A one-dimensional cluster A₂BC with contact forces

The real line holds two bosons A of mass 1, one particle B of mass 2 and one particle C of mass 3. H = Σpᵢ²/2mᵢ + Σgᵢⱼδ(xᵢ − xⱼ) over six pairs (ħ = 1), where g(AA) = −1, g(AB) = 1, g(AC) = −4 and g(BC) = −2. Is A₂BC stable, and where is the bottom E of its spectrum?

Decimal bounds, including those on the margin of stability, are rounded outwards (lower ones down, upper ones up). Percentages come from the printed bounds.

A pair of reduced mass μ has the cusp exp(−κ|x|), with κ = −μg: κ(AA) = 1 × 1/2 = 1/2, κ(AB) = −1 × 2/3 = −2/3, κ(AC) = 4 × 3/4 = 3 and κ(BC) = 2 × 6/5 = 12/5. So A₂ is bound at −½ × 1/2 × 1 = −1/4, AC is bound at −½ × 3 × 4 = −6 and BC is bound at −½ × 12/5 × 2 = −12/5.

Hall–Post: the internal kinetic energy is the sum of the pairs' relative ones with weights (mᵢ + mⱼ)/7, and each weight divides that pair's energy. Dropping the AB repulsion leaves E ≥ −(1/4)/(2/7) − 2 × 6/(4/7) − (12/5)/(5/7) = −5047/200 = −25.2350.

Barta: E is at least the least Hψ/ψ of any positive ψ. The product ψ of the six cusps cancels every δ, and decays in each gap at the rate a = Σκ of the pairs spanning it. With vᵢ = −∂ᵢ ln ψ/mᵢ, the six orderings up to reflection have
ordering | a | v | Hψ/ψ = −Σ½mv² | probability
AABC | 17/6, 14/3, 42/5 | −17/6, −11/6, −28/15, 14/5 | −289/72 − 121/72 − 784/225 − 294/25 = −3769/180 | 0.0459
AACB | 17/6, 14/3, 16/15 | −17/6, −11/6, 6/5, 8/15 | −289/72 − 121/72 − 54/25 − 64/225 = −293/36 | 0.3612
ABAC | 17/6, 157/30, 42/5 | −17/6, −6/5, −19/6, 14/5 | −289/72 − 36/25 − 361/72 − 294/25 = −4001/180 | 0.0409
ABCA | 17/6, 157/30, 17/6 | −17/6, −6/5, 4/5, 17/6 | −289/72 − 36/25 − 24/25 − 289/72 = −1877/180 | 0.1213
ACAB | 17/6, 157/30, 16/15 | −17/6, −4/5, 25/6, 8/15 | −289/72 − 24/25 − 625/72 − 64/225 = −2509/180 | 0.3221
BAAC | 16/15, 157/30, 42/5 | −8/15, −25/6, −19/6, 14/5 | −64/225 − 625/72 − 361/72 − 294/25 = −4633/180 | 0.1086
The least value, in BAAC, proves E ≥ −4633/180 ≥ −25.7389. The probabilities go as 1/Πa, and averaging with their unrounded values gives E ≤ −13.3602.

The v need not be a gradient. Squaring ∂ᵢ + mᵢvᵢ proves E ≥ −max Σ½mv² whenever the separation speeds of two neighbours, before and after their exchange, add up to at least −2g: 2 for AA, −2 for AB, 8 for AC and 4 for BC. The optimum rounds to this, with v reversed and negated in mirror images.
ordering | v | Σ½mv²
AABC | −2.02, −1.02, −1.96, 2.33 | 14.54535
AACB | −3.68, −2.68, 1.39, 1.1 | 14.47055
ABAC | −2.25, −1.2, −2.26, 2.3 | 14.46005
ABCA | −2.82, −1.44, 0.56, 4 | 14.5202
ACAB | −3.84, −0.2, 3.73, 0.35 | 14.51175
BAAC | −0.26, −3.31, −2.31, 2.05 | 14.51745
In ACAB, for instance, AC has 3.64 + 4.36 = 8 with CAAB, CA has 3.93 + 4.07 = 8 with AACB and AB has −3.38 + 1.38 = −2 with ACBA. Hence E ≥ −14.54535.

For an upper bound, let the rate in a gap depend freely on the two groups that it separates: a = 3.4 for A–ABC, 0.94 for B–A₂C, 7 for C–A₂B, 5.7 for A₂–BC and 4.6 for AB–AC.
ordering | probability, rounded to sum to 1 | v | Σ½mv² | contacts Σga
AABC | 0.0386 | −3.4, −2.3, −0.65, 7/3 | 17.01 | −3.4 + 5.7 − 14 = −11.7
AACB | 0.2870 | −3.4, −2.3, 119/75, 0.47 | 12.42 | −3.4 − 22.8 − 1.88 = −28.08
ABAC | 0.0478 | −3.4, −0.6, −2.4, 7/3 | 17.19 | 3.4 + 4.6 − 28 = −20
ABCA | 0.0983 | −3.4, −0.6, 0.4, 3.4 | 12.16 | 3.4 − 9.2 − 13.6 = −19.4
ACAB | 0.3556 | −3.4, −0.4, 3.66, 0.47 | 12.94 | −13.6 − 18.4 + 0.94 = −31.06
BAAC | 0.1727 | −0.47, −3.66, −2.4, 7/3 | 17.97 | 0.94 − 4.6 − 28 = −31.66
The unrounded entries give E ≤ −13.9454, and sums of 3, 8 and 24 such functions, with identical particles told apart and then symmetrized, give −14.0577, −14.1331 and −14.1437 (1.4 s).

Against E ≤ −14.1437, relative gaps are 78% for Hall–Post, 82% for Barta and 2.5% for the unrounded v, whose bound is −14.5039 (20 ms). Dropping the AB repulsion lowers that to −16.627. Uncertified, the optimum's multipliers (and the trial state) give probability 0.341 (0.344) to ACAB, 0.237 (0.267) to AACB and 0.213 (0.193) to BAAC, the trial state's three likeliest orderings, while ⟨δ⟩ is 1.84 (1.90) for AA, 0.58 (0.68) for AB, 3.16 (3.17) for AC and 1.53 (1.19) for BC.

The same bound on the fragments gives thresholds of at least −13.9066 for B + A₂C, at least −7.4848 for A + ABC, −6 for AB + AC, −53/20 for A₂ + BC and at least −0.2500 for C + A₂B. So A₂BC is stable, by at least 0.2371, or about 1.7% of |E|.